Lowest level of a dodecomino with attractive, repulsive and free walls

· · · · A
B C D E F
G H I · ·
J K L · ·

In the union of these 12 unit squares, a particle has the energy ∫|∇ψ|² + ∮αψ², so that ∂ψ/∂n + αψ = 0 on the boundary. Here α = 0 (free, or Neumann) along the right of IL and the top of A; α = 1 along the left of BGJ, the top of BCDE and the left of A; and α = −2 on every other wall. Bound the lowest eigenvalue λ, in the continuum, and decide its sign. Also bound s = ∫ψ² over the walls with α = −2, for the normalized ground state.

Bounds are rounded outwards (lower ones down, upper ones up). Gaps and the bounds on s come from the printed numbers.

A constant ψ gives λ ≤ (1×8 − 2×7)/12 = −1/2. Along a straight run of squares, the energy per unit probability is at least the lowest level of an interval with the same length and end coefficients.

direction | runs | length | α at the ends | level ≥
along x | A | 1 | −2, 1 | −4.0958
along x | BCDEF | 5 | −2, 1 | −4.0001
along x | GHI, JKL | 3 | 0, 1 | 0.1579
along y | AF | 2 | −2, 0 | −4.0054
along y | BGJ, CHK, DIL | 3 | −2, 1 | −4.0001
along y | E | 1 | −2, 1 | −4.0958

No square's two runs are cheaper than A's, so slicing gives λ ≥ −8.1012.

From above, try a piecewise bilinear ψ with these corner values:

 ·  ·  ·  ·  0  0
 0  0  0  0  0  2
 0  0  0  0  2 17
 0  0  0  0  ·  ·
 0  0  0  0  ·  ·

Summed over A to L, ∫|∇ψ|² = (16 + 0 + 0 + 0 + 16 + 1036 + 0 + 0 + 0 + 0 + 0 + 0)/6 = 178 and ∫ψ² = (16 + 0 + 0 + 0 + 16 + 1468 + 0 + 0 + 0 + 0 + 0 + 0)/36 = 125/3. The integral of ψ² is 662/3 where α = −2 and 0 where α = 1. So λ ≤ −158/25 ≤ −6.320.

Hersch's method gives each shared edge its own number p, and adds p∫ψ² over that edge to the energy on one side and −p∫ψ² on the other, which changes nothing in total. Each square then separates into intervals with these Robin coefficients at their ends (α at walls), and λ is at least the lowest square's level. The table gives each interval's two coefficients and its ground state, with rounded constants and coordinates measured within the square, and adds up the exact levels, each rounded down.

square | x ends: ground state | y ends: ground state | level ≥
A | (1, −2): cosh(2.02x + 0.54) | (−1.903, 0): cosh(1.98(1−y)) | −4.0958 − 3.9100 = −8.0058
B | (1, −2.997): cosh(3.00x + 0.35) | (0.238, 1): cos(1.01y − 0.23) | −9.0264 + 1.0222 = −8.0042
C | (2.997, −2.945): sinh(2.94x + 2.4) | (−0.056, 1): cos(0.817y + 0.068) | −8.6722 + 0.6678 = −8.0044
D | (2.945, −3.266): cosh(3.27x + 1.5) | (3.072, 1): sin(1.63y + 0.49) | −10.6700 + 2.6638 = −8.0062
E | (3.266, −1.996): sinh(1.98x + 0.70) | (−2, 1): cosh(2.02(1−y) + 0.54) | −3.9097 − 4.0958 = −8.0055
F | (1.996, −2): cosh(2.00x + 3.4) | (−2, 1.903): cosh(2.00(1−y) + 1.8) | −4.0003 − 4.0074 = −8.0077
G | (1, −2.857): cosh(2.87x + 0.36) | (0.619, −0.238): cos(0.455y − 0.94) | −8.2137 + 0.2070 = −8.0067
H | (2.857, −3.079): cosh(3.08x + 1.6) | (2.86, 0.056): sin(1.22y + 0.40) | −9.4833 + 1.4764 = −8.0069
I | (3.079, 0): cos(1.20(1−x)) | (2.776, −3.072): cosh(3.07y + 1.5) | 1.4384 − 9.4413 = −8.0029
J | (1, −1.858): cosh(1.88x + 0.59) | (−2, −0.619): cosh(2.11(1−y) − 0.30) | −3.5513 − 4.4541 = −8.0054
K | (1.858, −0.292): sin(0.813x + 0.41) | (−2, −2.86): cosh(2.94y − 0.83) | 0.6617 − 8.6685 = −8.0068
L | (0.292, 0): cos(0.515(1−x)) | (−2, −2.776): cosh(2.88y − 0.86) | 0.2656 − 8.2711 = −8.0055

Hence λ ≥ −8.0077, set by F. Subdividing tightens this. Each row below uses the optimal p on its grid for the lower bound, and Rayleigh–Ritz with piecewise biquadratic functions for the upper one. The best trial state's kinetic energy is 7.95. Graded parts grow as 1:3:5:… from both ends.

parts per side | numbers p | functions | lower | upper | gap/kinetic energy | time
1 | 15 | 67 | −8.0077 | −7.8852 | 1.5% | 7 ms
2 equal | 78 | 229 | −8.0072 | −7.9965 | 0.13% | 20 ms
4 graded | 348 | 841 | −8.0069 | −8.0047 | 0.028% | 30 ms
8 graded | 1464 | 3217 | −8.00676 | −8.00656 | 0.0025% | 0.1 s
16 graded | 6000 | 12577 | −8.006723 | −8.006701 | 0.00028% | 0.6 s

The attraction pulls λ below zero, which the constant trial state is the first to prove.

If α = −2 is changed to β, the old ground state shows that the new level is at most −8.006701 + (β + 2)s.

β | lower | upper | hence
−3 | −18.001 | −18.000 | s ≤ 10.00
−2.2 | −9.6839 | −9.6838 | s ≤ 8.39
−1.8 | −6.4913 | −6.4912 | s ≥ 7.57
−1 | −2.0337 | −2.0335 | s ≥ 5.97

The best biquadratic trial state has s = 7.98, with 50.2% along the right of AF, 49.8% along the bottom of EF and <0.1% along the bottom of JKL.